The spin of four strongly repelling electrons on a ring of 11 sites with bonds to first and second neighbours

The 11 sites have one orbital each, and the 22 bonds are 1–2–…–11, 1–3, 1–10, 1–11, 2–4, 2–11, 3–5, 4–6, 5–7, 6–8, 7–9, 8–10 and 9–11. The Hamiltonian is H = −t Σ hᵢⱼ + U Σ nᵢ↑nᵢ↓, where hᵢⱼ = Σσ (c†ᵢσ cⱼσ + h.c.) hops along a bond. Here t = 1, so energies are in units of t.

This finite Hubbard model holds four electrons, and E(S) is its lowest energy with total spin S. Which spin does the ground state have at large U, and from which U on can that be proved?

Each U that suffices for the proof is rounded up, as are bounds marked ≤. Ratios come from the printed numbers.

The one-electron levels are −4, −2.51334 (twice), 0.23648 (twice), 0.47889 (twice), 1.59435 (twice) and 2.20362 (twice). The fully polarized state fills the lowest four, for an energy of −8.7902 at any U. Let T be the hopping, P project on states with no doubly occupied site, and Q = 1 − P. At U = ∞ only PTP is left.

S | multiplets in P | in Q | lowest of T | lowest of PTP
0 | 660 | 550 | −13.0267 | −10.2230
1 | 990 | 495 | −13.0267 | −10.7073
2 | 330 | 0 | −8.7902 | −8.7902

The triplet wins at U = ∞, and since that state feels no repulsion, its energy E* ≈ −10.7073 is an upper bound at every U. For another spin, let γ be the height of PTP above E*, and κ the depth of T below E*, so that Q(H − E*)Q ≥ U − κ. With B = QTP, the Schur complement shows that this spin lies above E* once U > κ + ‖B(PTP − E*)⁻¹B†‖, and more crudely once U > κ + ‖B‖²/γ. For S = 0 the crude value is about 2.3194 + 29.97/0.4843. Keeping all of QHQ gives the exact U at which the spin passes E*. Each value is rounded up and verified (2.0 s in all), and covers every larger U. S = 2 has no states in Q, and stays above E*.

S | κ | γ | ‖B‖² | U that suffices: crude | with the resolvent | with all of QHQ
0 | 2.3194 | 0.4843 | 29.97 | 64.3 | 38.1 | 30.5

So the ground state is a triplet for every U ≥ 30.5. The crude test asks for 2.1 times that, and the resolvent for 1.25 times. The triplet's own energy is lower at finite U, and an upper bound found at one U holds for all smaller U. Using it in place of E* extends the proof a step at a time.

from U | E(1) ≤ | first other spin to reach it | proved down to U
30.5 | −11.1224 | 0 | 14
14 | −11.4798 | 0 | 8.4
8.4 | −11.7846 | 0 | 5.57
5.57 | −12.0409 | 0 | 3.88
3.88 | −12.2523 | 0 | 2.78
2.78 | −12.4235 | 0 | 2.02
2.02 | −12.5612 | 0 | 1.49
1.49 | −12.6682 | 0 | 1.11

Together these prove S = 1 for all U ≥ 1.11, where we stop. Uncertified values of E(S) − E*, for the spins that depend on U, are:

U | S = 0 | S = 1
1 | −1.990 | −2.069
2 | −1.721 | −1.858
5 | −1.156 | −1.399
10 | −0.645 | −0.970
20 | −0.202 | −0.590
50 | 0.172 | −0.267
100 | 0.321 | −0.139

Other electron numbers N < 11 go the same way, where no spin has over 2600 multiplets. Each other spin listed has no states in Q, and so stays above E* at every U.

N | E* | other S | κ | γ
2 | −7.4085 (S = 0) | 1 | −0.8952 | 0.8952
3 | −9.1963 (S = 1/2) | 3/2 | −0.1696 | 0.1696